Energy bounds for the spin-1 Heisenberg–Ising chain with period-doubling bonds

An infinite chain has spins Sₙ of length 1 (ħ = 1). A bond of type A adds 0.5 Sₙ·Sₙ₊₁ to H, and one of type B adds SᶻₙSᶻₙ₊₁. The letters are those of the infinite word that A → AB, B → AA generates. Bound the ground-state energy per site, e.

Bounds are rounded outwards (lower ones down, upper ones up). Gaps come from the printed bounds.

The word begins ABAAABABABAAABAAABAAABAB. The letter counts transform by [[1, 2], [1, 0]], with leading eigenvalue 2, so A and B have frequencies 2/3 and 1/3. Counting longer words in the substituted ones gives theirs likewise. Share each term equally among the windows of three spins that hold it. H is the sum of the windows' operators, so e is at least the mean of their lowest levels.

bonds | frequency | operator | lowest level
AA | 1/3 | 0.25 S₁·S₂ + 0.25 S₂·S₃ | −0.75
AB | 1/3 | 0.25 S₁·S₂ + 0.5 Sᶻ₂Sᶻ₃ | −0.8309
BA | 1/3 | 0.5 Sᶻ₁Sᶻ₂ + 0.25 S₂·S₃ | −0.8309

So e ≥ −0.8040.

On four spins equal shares give −0.8028. Shares may depend on the word, if they still add up along the chain. These optimized and rounded ones do better:

bonds | frequency | operator | lowest level
AAA | 1/6 | 0.12 S₁·S₂ + 0.26 S₂·S₃ + 0.12 S₃·S₄ | −0.7503
AAB | 1/6 | 0.12 S₁·S₂ + 0.16 S₂·S₃ + 0.12 Sᶻ₃Sᶻ₄ | −0.5152
ABA | 1/3 | 0.22 S₁·S₂ + 0.76 Sᶻ₂Sᶻ₃ + 0.22 S₃·S₄ | −1.3097
BAA | 1/6 | 0.12 Sᶻ₁Sᶻ₂ + 0.16 S₂·S₃ + 0.12 S₃·S₄ | −0.5152
BAB | 1/6 | 0.12 Sᶻ₁Sᶻ₂ + 0.06 S₂·S₃ + 0.12 Sᶻ₃Sᶻ₄ | −0.3118

So e ≥ −0.7854.

On five spins equal shares give −0.7805. These optimized and rounded ones do better:

bonds | frequency | operator | lowest level
AAAB | 1/6 | 0.04 S₁·S₂ + 0.12 S₂·S₃ + 0.12 S₃·S₄ + 0.1 Sᶻ₄Sᶻ₅ | −0.4879
AABA | 1/6 | 0.14 S₁·S₂ + 0.22 S₂·S₃ + 0.4 Sᶻ₃Sᶻ₄ + 0.12 S₄·S₅ | −1.0276
ABAA | 1/6 | 0.12 S₁·S₂ + 0.4 Sᶻ₂Sᶻ₃ + 0.22 S₃·S₄ + 0.14 S₄·S₅ | −1.0276
ABAB | 1/6 | 0.12 S₁·S₂ + 0.48 Sᶻ₂Sᶻ₃ + 0.12 S₃·S₄ + 0.02 Sᶻ₄Sᶻ₅ | −0.7881
BAAA | 1/6 | 0.1 Sᶻ₁Sᶻ₂ + 0.12 S₂·S₃ + 0.1 S₃·S₄ + 0.04 S₄·S₅ | −0.4590
BABA | 1/6 | 0.02 Sᶻ₁Sᶻ₂ + 0.14 S₂·S₃ + 0.48 Sᶻ₃Sᶻ₄ + 0.12 S₄·S₅ | −0.8158

So e ≥ −0.7677.

From above, cut the chain into blocks in symmetrized ground states, so that cut bonds average to zero. For example, open blocks have ground energies −1.000 for A, −1.000 for B, −2.323 for AAA, −2.369 for AAB, −2.394 for ABA and −2.599 for BAB. Optimized cuts give e ≤ −0.49999 for blocks of up to 2 spins, −0.611 for 4, −0.659 for 6, −0.684 for 8 and −0.697 for 10. With up to six, the main blocks are BAAAB (33% of the spins), BABAB (17%) and AABAA (17%). After 10 substitutions A and B become blocks of 1024 and 1024 spins that tile the chain with the frequencies of A and B. On them, matrix-product states of bond dimension 16 have energies of at most −771.82 and −771.82, so the mean energy over the mean length gives e ≤ −0.7537.

In the optimized lower bounds below, each window may pass to the next any operator on their common spins, which can beat the shares printed above. A gap is the distance to −0.7537, as a fraction of |e| ≈ 0.7537.

spins | words | equal shares | gap | optimized | gap | time
3 | 3 | −0.8040 | 6.7% | −0.787 | 4.4% | 0.3 s
4 | 5 | −0.8028 | 6.5% | −0.771 | 2.3% | 1 s
5 | 6 | −0.7805 | 3.6% | −0.7556 | 0.25% | 9 s

Hence −0.7556 ≤ e ≤ −0.7537. The lower bound comes from the optimized windows of five spins in this table, by a separate certificate that is not printed.